Temple and Schur bounds for Mn₃Cr as a butterfly

Sites 1, 2, 4 are Mn²⁺ (s = 5/2); site 3 is Cr³⁺ (s = 3/2). H = Σ J Sᵢ·Sⱼ over 5 bonds (model values, cm⁻¹):
J = 12 on 1–3
J = 10 on 2–3
J = 6 on 1–2
J = 4 on 1–4, 2–4
Bound E(S), the lowest energy of total spin S, and find the ground state's spin.

Bounds are rounded outwards (lower ones down, upper ones up), and the squared elements w and the terms of Schur's sum are rounded up. Errors and differences come from the printed numbers.

With S(…) summing spins, H is H₀ = 6 S₁·S₂ + 10 S(1,2)·S₃ + 4 S(1,2,3)·S₄ plus V = 2 S₁·S₃ − 4 S₃·S₄. If S(1,2) and S(1,2,3) have spins a and b, H₀ has Kambe's levels ε = −2 a(a+1) + 3 b(b+1) + 2 S(S+1) − 88.75. Piece by piece,
  2 S₁·S₃ ≥ −2×(3/2)×(5/2 + 1) = −10.5
  −4 S₃·S₄ ≥ −4×(3/2)×(5/2) = −15
So V ≥ −10.5 − 15 = −25.5.

By Weyl, a sector's nth level is at least its nth ε − 25.5; ρ is this bound for n = 2. Its first Kambe state has ⟨H⟩ = η ≥ E, where each bond of V adds J × projection factors × the dot product of the groups it joins. V's squared elements w to other states follow from 6j symbols, and only nonzero ones are listed. Temple gives E ≥ η − Σw/(ρ − η) if η < ρ. The Schur complement gives E ≥ L if L < ρ and Σ w/(ε − 25.5 − L) ≤ η − L.

S = 0, 4 multiplets: (a, b) = (4, 5/2) at ε = −102.5, (3, 5/2) at −86.5, (2, 5/2) at −74.5, (1, 5/2) at −66.5.
  η = −102.5 + 2×(1/2)×(−15/2) − 4×(−3/7)×(−35/4) = −125, and ρ = −112.
  To (3, 5/2) at −86.5: w = 2²×75/28 < 10.715
  Temple: E ≥ −125 − 10.715/13 ≥ −125.825.
  Schur: L = −125.778 works, as 10.715/13.778 ≤ 0.77769 ≤ 0.778.

S = 1, 12 multiplets: (a, b) = (4, 5/2) at ε = −98.5, (3, 3/2) at −97.5, (5, 7/2) at −97.5, (2, 3/2) at −85.5, …
  η = −98.5 + 2×(1/2)×(−15/2) − 4×(−3/7)×(−31/4) = −835/7, between −119.2858 and −119.2857, and ρ = −123.
  To (3, 5/2) at −82.5: w = 2²×75/28 < 10.72
  To (4, 7/2) at −77.5: w = 4²×75/49 < 24.49
  Temple fails, as η ≥ ρ.
  Schur: L = −123.001 works, as 10.72/15.001 + 24.49/20.001 ≤ 0.7147 + 1.2245 = 1.9392 ≤ 3.7152. Only L < ρ stops L from rising, although V doesn't couple the first state to the second.

Diagonalization certifies −125.29840 ≤ E(0) ≤ −125.29839. Errors from that upper end, relative to η − E ≈ −125 + 125.29839 = 0.29839, with Schur and Ritz keeping the lowest Kambe states exactly:
  Weyl: ≥ −128 (905%)
  Temple: ≥ −125.825 (176%)
  1 state: ≥ −125.778 (161%), ≤ −125 (100%)
  2 states: ≥ −125.3033 (1.6%), ≤ −125.2951 (1.1%)
  3 states: ≥ −125.29844 (0.017%), ≤ −125.29837 (<0.01%)
Second-order perturbation theory, −125 − 10.715/16 ≈ −125.670, is too low by 125% of η − E.

For other spins Weyl gives E(2) ≥ −116 from (4, 5/2), E(3) ≥ −104 from (4, 5/2), E(4) ≥ −88 from (4, 5/2), and no less for the rest. So S = 0 is lowest, by between −123.001 + 125.29839 = 2.29739 and −119.2857 + 125.2984 = 6.0127 cm⁻¹.